A donor in a parabolic well

The confinement has ω_z = 2. In effective atomic units and without spin, H = ½p² + 2z² − 1/r. Enclose E, the second level with L_z = m = 0 and even parity under z → −z, in the 3D continuum.

Bounds, including intermediate ones, are rounded outwards (lower ones down, upper ones up), and each ε up to which W ≥ 0 is proved is rounded down. Gaps and percentages come from the printed numbers.

Expanded, H = H₀ − 1/r with H₀ = ½p² + 2z². Its spectrum in the sector starts at E₀ = 0.5·2 = 1.

Dropping the harmonic terms leaves the Coulomb level n = 2, so E ≥ −1/8. Giving 0.215p² to the attraction puts its level n = 2 at −0.125/0.43. Then H₀ − 0.215p² starts at 1·√0.57 ≥ 0.7549. Together, E ≥ 0.4642.

To prove E ≥ ε, show that H − ε has at most one negative eigenvalue. For a share t of the kinetic energy, write H − ε = [t(p² + λ²)/2 − 1/r] + W. The bracket is diagonal in the Sturmians, which are Coulomb functions with the common exponent λ and ⟨1/r⟩ = 1. Its entries are tλn − 1, with n = radial nodes + ℓ + 1, so only the first few are negative. If W ≥ 0, then W ≥ WP(PWP)⁻¹PW for any projector P (Aronszajn), and with P on a few Sturmians that leaves a finite matrix. For one function φ, with w = ⟨s, Wφ⟩ on each Sturmian s, the determinant changes sign, so that one negative eigenvalue is lifted, if ⟨φ, Wφ⟩ + Σw²/(tλn − 1) < 0. Sturmians left out of a table have w = 0.

Take t = 0.39, λ = 1.2 and ε = 0.5. Then H₀ − 0.195p² starts at 1·√0.61 ≥ 0.78102. That is at least ε + tλ²/2 = 0.7808, so W ≥ 0. For the single Sturmian φ with nℓ = 2s,
  Wφ = [1.464/r − 1.22 + 2z²]φ.
The table has each operator's element between s and φ at λ = 1. By scaling, w is their sum with the weights −1.22/1.2 ≈ −1.0167 and 2/1.2³ ≈ 1.1574, plus 1.464 for s = φ.
s (nℓ) | overlap | z² | w | tλn − 1 | w²/(tλn − 1)
1s | −√2/2 | −3√2/2 | −1.736 | −0.532 | −5.665
2s | 2 | 7 | 7.532 | −0.064 | −886.4
3s | −√6/2 | −4√6 | −10.09 | 0.404 | 252.0
3d | 0 | −5√3 | −10.02 | 0.404 | 248.5
4s | 0 | 9√2/2 | 7.366 | 0.872 | 62.22
4d | 0 | 6√2 | 9.821 | 0.872 | 110.6
5s | 0 | −√10/2 | −1.830 | 1.34 | 2.499
5d | 0 | −√7 | −3.062 | 1.34 | 6.997
The last column and ⟨φ, Wφ⟩ = 7.532 add up to −200 < 0. That lifts one of the two negative eigenvalues, so E ≥ 0.5.

Now P takes all Sturmians with n ≤ N. The upper bound is Rayleigh–Ritz's in the same shells, with its own λ, and both are checked in interval arithmetic.
N | functions | λ | t | lower | upper | gap/binding | seconds, given λ
2 | 2 | 1.7 | 0.2 | 0.60 | 3.8 | 20 | 0.007
3 | 4 | 1.4 | 0.23 | 0.65 | 2.0 | 8.3 | 0.008
5 | 9 | 2 | 0.113 | 0.71 | 1.29 | 3.6 | 0.01
7 | 16 | 2 | 0.089 | 0.776 | 1.08 | 1.9 | 0.01
10 | 30 | 2 | 0.081 | 0.796 | 0.97 | 1.1 | 0.01
14 | 56 | 2.5 | 0.053 | 0.807 | 0.885 | 0.48 | 0.02
20 | 110 | 3 | 0.036 | 0.819 | 0.850 | 0.19 | 0.03
28 | 210 | 3 | 0.034 | 0.8298 | 0.8393 | 0.058 | 0.07
40 | 420 | 4 | 0.019 | 0.8361 | 0.83740 | 0.0080 | 0.3
51 | 676 | 4 | 0.019 | 0.83710 | 0.83727 | 0.0010 | 1
The binding energy obeys 0.16273 ≤ E₀ − E ≤ 0.16290, and relative gaps use its lower end. The earlier lower bounds fall short of the best upper one by 591% (free atom), 229% (shared kinetic energy) and 207% (one-function projection).

Keeping only the lowest angular momenta, at N = 28 and the same λ, with t searched afresh:
max ℓ | its weight in ψ at N = 51 (uncertified) | lower | upper
0 | 0.3145 | 0.52 | 3.0
2 | 0.2801 | 0.69 | 1.70
4 | 0.1809 | 0.759 | 1.26
6 | 0.1033 | 0.789 | 1.06
8 | 0.0563 | 0.794 | 0.97

At N = 28 and λ = 3, a small t leaves more Sturmians with tλn < 1, and a large t makes W ≥ 0 fail sooner:
t | 1/(tλ) | W ≥ 0 is proved up to ε = | lower
0.003 | 111 | 0.9849 | none found
0.009 | 37.0 | 0.9549 | none found
0.02 | 16.7 | 0.8999 | 0.758
0.034 | 9.80 | 0.8298 | 0.8298
0.068 | 4.90 | 0.6594 | 0.659

The best Ritz function's moments (uncertified) are ⟨1/r⟩ ≈ 0.301, ⟨x² + y²⟩ ≈ 25.9 and ⟨z²⟩ ≈ 0.247.

Other levels, bounded the same way:
sector | level | lower | upper | level − E ≥ | ≤
m = 0, odd in z | 1 | 2.46953 | 2.46954 | 1.63226 | 1.63244
m = 1, even in z | 1 | 0.79596 | 0.79612 | −0.04131 | −0.04098
m = 1, odd in z | 1 | 2.8153 | 2.8167 | 1.9780 | 1.9796
m = 0, even in z | 1 | 0.15213 | 0.15215 | −0.68514 | −0.68495

Varying a factor on the confining frequencies:
factor | E₀ | binding at least | at most
0.3 | 0.3 | 0.14899 | 0.14900
0.7 | 0.7 | 0.15844 | 0.15866
1 | 1 | 0.16273 | 0.16290
1.4 | 1.4 | 0.1661 | 0.1705